Spectral gap of a quantum graph with 13 vertices and 14 wires

The wires are BD, BE, CF, CJ, EG, EH, FK of length 1; BC, HI of length 2; AB, FG, GI, HL, IM of length 4. The Hamiltonian is −d²/dx², with ψ continuous and outgoing slopes that add up to zero at each vertex, so λ₁ = 0. Bound the gap λ₂. Does an extra wire raise it or lower it?

Bounds are rounded outwards (lower ones down, upper ones up). Percentages and ratios come from the printed bounds.

Cutting AB, BD, CJ, FK, HL or IM disconnects the graph, so rearrangement compares it only with an interval of the same length 31 (Nicaise): λ₂ ≥ π²/961 ≥ 0.0102.

From above, take ψ linear on each wire, with A = −8, B = −4, C = −6, D = −4, E = −1, F = −6, G = 0, H = 2, I = 6, J = −6, K = −6, L = 5, M = 12.

wire | ℓ | ∫ψ′² | ∫ψ | ∫ψ²
AB | 4 | 4 | −24 | 448/3
BC | 2 | 2 | −10 | 152/3
BD | 1 | 0 | −4 | 16
BE | 1 | 9 | −5/2 | 7
CF | 1 | 0 | −6 | 36
CJ | 1 | 0 | −6 | 36
EG | 1 | 1 | −1/2 | 1/3
EH | 1 | 9 | 1/2 | 1
FG | 4 | 9 | −12 | 48
FK | 1 | 0 | −6 | 36
GI | 4 | 9 | 12 | 48
HI | 2 | 8 | 8 | 104/3
HL | 4 | 9/4 | 14 | 52
IM | 4 | 9 | 36 | 336
all | 31 | 249/4 | −1/2 | 851

With its mean removed, λ₂ ≤ (249/4)/(851 − (−1/2)²/31) = 7719/105523 ≤ 0.07315.

On all such functions, ∫ψ′² − 0.069∫ψ² has the diagonal (0.158, 2.566, 2.408, 0.977, 2.931, 2.112, 1.293, 1.589, 0.77, 0.977, 0.977, 0.158, 0.158) and the off-diagonals −1.0115 for ℓ = 1, −0.523 for ℓ = 2 and −0.296 for ℓ = 4. Of its pivots 0.158, 2.01, 2.27, 0.438, 1.73, 1.59, 0.574, 0.280, −1.97, 0.717, 0.582, 0.098, 0.016, one is negative, so these functions' gap exceeds 0.069. The rest of a general ψ vanishes at the vertices, adds its energy without a cross term, and costs at least π²/16. By Cauchy–Schwarz, 1/λ₂ ≤ 1/0.069 + 16/π², so λ₂ ≥ 0.06205. Dividing the wires into equal elements, the same two arguments give:

length | nodes | lower | upper | width/upper | time
1 | 30 | 0.06672 | 0.06718 | 0.68% | 2 ms
1/2 | 61 | 0.06678 | 0.06690 | 0.18% | 5 ms
1/4 | 123 | 0.066798 | 0.066827 | 0.043% | 20 ms
1/8 | 247 | 0.0668020 | 0.0668092 | 0.011% | 50 ms

On a wire of length ℓ, a solution of energy k² is fixed by its end values, which allows an exact count. The number of levels below k² is Σ⌊kℓ/π⌋ plus the number of negative Gaussian pivots of the vertex matrix with diagonal Σ cot kℓ and off-diagonals −1/sin kℓ.

Here every kℓ is below π, so only the pivots count.

k | pivots, A to M | count
0.25846 | 0.595, 7.64, 8.79, 1.66, 6.50, 6.12, 2.09, 0.630, −16.5, 2.65, 2.15, 0.350, 4.6×10⁻⁵ | 1
0.25847 | 0.595, 7.64, 8.79, 1.66, 6.50, 6.12, 2.09, 0.629, −16.5, 2.65, 2.15, 0.350, −9.3×10⁻⁵ | 2

The count alone gives 0.0668015 ≤ λ₂ ≤ 0.0668068, and its lower bound is 6.5 times the first one. The elements' best lower bound is sharper, so in all 0.0668020 ≤ λ₂ ≤ 0.0668068.

An extra wire adds both a connection and some length. The same count is repeated for four of the 78 pairs of vertices, starting where the trial ψ differs most.

added | ℓ | trial ψ at its vertices | new λ₂ ≥ | new λ₂ ≤ | change of midpoint
AM | 1 | −8, 12 | 0.095650 | 0.095651 | +43%
AM | 3 | −8, 12 | 0.080999 | 0.081001 | +21%
AM | 8 | −8, 12 | 0.048275 | 0.048276 | −28%
HM | 1 | 2, 12 | 0.074711 | 0.074713 | +12%
HM | 3 | 2, 12 | 0.068552 | 0.068553 | +2.6%
HM | 8 | 2, 12 | 0.050265 | 0.050266 | −25%
EJ | 1 | −1, −6 | 0.072602 | 0.072604 | +8.7%
EJ | 3 | −1, −6 | 0.069363 | 0.069364 | +3.8%
EJ | 8 | −1, −6 | 0.060960 | 0.060961 | −8.7%
DJ | 1 | −4, −6 | 0.065606 | 0.065607 | −1.8%
DJ | 3 | −4, −6 | 0.061765 | 0.061766 | −7.5%
DJ | 8 | −4, −6 | 0.050401 | 0.050402 | −25%

Among these, the largest rise is 43%, for AM of length 1, and the largest fall is 28%, for AM of length 8.